Three protons and four neutrons in the 0g9/2 shell with pairing and a hexadecapole force: bounds on the lowest I = 11/2, T = 1/2 level

Three protons and four neutrons occupy one j = 9/2 orbit, a finite basis of 20 states, as in the simplest model of ⁸⁷Tc on a ⁸⁰Zr core. In MeV,
H = −3 n₀ − 0.6 n₁ − 0.02 n₂ + 0.4 n₃ + 0.41 n₄ + 0.02 n₅ − 0.38 n₆ − 0.26 n₇ + 0.43 n₈ − 0.13 n₉,
where n_J counts the pairs of angular momentum J = 0, …, 9 (isospin 1 for even J, 0 for odd). The pair energies are those of a hexadecapole–hexadecapole attraction, rounded, with a further 2 MeV of attraction for J = 0. Bound E, the lowest of the 69 levels with total spin I = 11/2 and isospin T = 1/2.

Bounds are rounded outwards (lower ones down, upper ones up), and the certificate's collected terms down. Gaps and percentages come from the printed numbers.

⟨H⟩ depends only on the mean n_J ≥ 0, so minimizing it under any conditions that every state obeys bounds E from below. There are 7·6/2 = 21 pairs, so E ≥ 21·(−3) = −63. Written as a sum over pairs, T² fixes Y = n₀ + n₂ + n₄ + n₆ + n₈ at T(T + 1)/2 + 3·7·5/8 = 27/2. Likewise I² fixes X = 2 n₁ + 6 n₂ + 12 n₃ + 20 n₄ + 30 n₅ + 42 n₆ + 56 n₇ + 72 n₈ + 90 n₉ at I(I + 1) + 7·5·j(j + 1) = 143/4 + 3465/4 = 902. These sum rules give −30.67, at n₀ = 745/72, n₈ = 227/72 and n₉ = 15/2.

The square of the rank-k multipole operator (k = 2, …, 9) can't be negative. Recoupled into pairs, it is G_k = 7 + 2 Σ R_k(J) n_J ≥ 0, with R_k(J) = −10(−1)^J{9/2 9/2 J; 9/2 9/2 k} (a 6j symbol). The isovector one (k ≥ 1) is G′_k = 21 + 2 (Σ_(J even) − 3 Σ_(J odd)) R_k(J) n_J ≥ 0. The SO(5) quasi-spin Casimir gives n₀ = [(7 − v)(19 − v)/4 + t(t + 1) − 3/4]/10 at seniority v and reduced isospin t. State counting allows (v, t) = (3, 3/2), (3, 1/2), (5, 3/2), (5, 1/2) and (7, 1/2), with n₀ = 19/10, 8/5, 1, 7/10 and 0, so n₀ ≤ 19/10.

Of these 18 inequalities the minimum violates eight. Each step imposes the violated one that raises the bound most. Only the closest runners-up are named, and bounds come from the unrounded minima.
1. Imposing n₀ ≤ 19/10 gives E ≥ −12.48, at n₀ = 19/10, n₁ ≈ 2.96, n₆ = 58/5 and n₉ ≈ 4.54. In its place, G₇ (which was −14) would give −17.42, G₅ (which was −15) would give −18.45 and G₉ (which was −14) would give −19.24.
2. G₇ = 7 − (43758 n₀ − 5746 n₁ − 21216 n₂ + 11424 n₃ + 11288 n₄ − 19176 n₅ + 12597 n₆ − 4603 n₇ + 927 n₈ − 81 n₉)/21879 is −2.7 there. Imposing G₇ ≥ 0 gives E ≥ −11.45, at n₀ = 19/10, n₁ ≈ 2.194, n₂ ≈ 1.865, n₆ ≈ 9.735 and n₉ ≈ 5.306. In its place, G′₂ (which was −17) would give −12.35 and G₅ (which was −1.6) would give −12.41.
3. G′₁ = 21 − (198 n₀ − 570 n₁ + 174 n₂ − 450 n₃ + 118 n₄ − 234 n₅ + 30 n₆ + 78 n₇ − 90 n₈ + 486 n₉)/99 is −2.4 there. Imposing G′₁ ≥ 0 gives E ≥ −11.39, at n₀ = 19/10, n₁ ≈ 0.1717, n₂ ≈ 1.445, n₆ ≈ 10.155, n₇ ≈ 5.679 and n₉ ≈ 1.650. In its place, G′₂ (which was −11) would give −11.43.
4. G₂ = 7 + (66 n₀ + 58 n₁ + 43 n₂ + 23 n₃ + n₄ − 19 n₅ − 32 n₆ − 32 n₇ − 12 n₈ + 36 n₉)/33 is −0.570 there. Imposing G₂ ≥ 0 gives E ≥ −11.38, at n₀ = 19/10, n₁ ≈ 0.261, n₂ ≈ 1.46, n₆ ≈ 10.13, n₇ ≈ 5.45, n₈ ≈ 0.0136 and n₉ ≈ 1.79.
Now all 18 hold. For a certificate, subtract the conditions with rounded multipliers, collect terms, and give all 21 pairs the lowest coefficient:
H ≥ H − 1.099 (19/10 − n₀) − 0.602 G₇ − 0.05589 G′₁ − 0.005439 G₂ − 0.5212 (Y − 27/2) − 0.01393 (X − 902)
≥ 12.0871 − 1.1173 n₀ − 1.1174 n₁ − 1.1174 n₂ + 0.2893 n₃ − 0.0128 n₄ − 1.0545 n₅ − 1.1175 n₆ − 1.1175 n₇ − 1.1175 n₈ − 1.1175 n₉
≥ 12.0871 − 21·1.1175 ≥ −11.39. The unrounded certificate, which isn't printed, proves the stronger −11.38.
Leaving out one group at a time, the linear program falls to −12.70 without seniority, to −12.35 without the odd-rank G_k, to −11.45 without the G′_k and to −11.39 without the even-rank G_k.

Trial states in this sector bound E from above. One of greatest G₂, with n_J ≈ 0.83, 0.85, 3.67, 1.25, 3.23, 0.76, 1.20, 0.62, 4.57, 4.02, gives E ≤ −0.40. The best I = 11/2, T = 1/2 vector in 1,091 determinants (90 ms), with n_J ≈ 1.47, 0.73, 1.80, 0.49, 1.39, 1.41, 6.09, 2.29, 2.74, 2.58, gives E ≤ −6.16. The best vector's excess of 5.23 MeV over −11.39 comes from the certificate's terms (multiplier times value in the unrounded state), led by 0.602·3.12 for G₇ (36%), 1.1047·1.39 for n₄ (29%), 1.4068·0.489 for n₃ (13%), 0.05589·9.17 for G′₁ (10%) and 1.099·0.426 for (19/10 − n₀) (9%).

For O of the form a†a†a† (T1) or a†a†a (T2), the three-body terms of O†O + OO† ≥ 0 cancel, which leaves 49 matrix conditions on the n_J, of size ≤ 10. Step 4 violates 20, above all T2 at rank 7/2 and isospin 1/2. That one implies 44 n₀ + 158 n₁ + 53 n₂ + 19 n₃ + 34 n₄ + 42 n₅ − 28 n₆ − 26 n₇ + n₈ + 41 n₉ ≥ 0, where step 4 has −150, and this cut alone gives −11.37. With all 49, a minimum (uncertified) has n_J ≈ 1.90, 0.69, 1.44, 0.00, 0.00, 1.25, 9.44, 2.78, 0.72, 2.78.
conditions | E ≥ | gap | time
sum rules | −30.67 | 386% | <1 ms
linear program | −11.38 | 82% | 3 ms
+ T1 | −11.34 | 82% | 30 ms
+ T2 | −10.48 | 68% | 80 ms
Gaps to the upper bound are shares of the 6.35 MeV of binding below 0.19, the mean energy of all T = 1/2 states. So −10.48 ≤ E ≤ −6.16 MeV, with the lower bound from the T2 row, whose own certificate isn't printed.

For 7 nucleons and I = 11/2, each isospin has its own value of Y, and so its own two lower bounds and upper bound:
T | levels | linear program | + T1, T2 | E ≤
1/2 | 69 | −11.38 | −10.48 | −6.16
3/2 | 52 | −10.27 | −8.60 | −5.06
5/2 | 14 | −6.80 | −5.30 | −2.44
7/2 | 1 | −0.35 | 0.15 | 1.95
The best trial state has T = 1/2, but these figures don't exclude T = 3/2 as the lowest.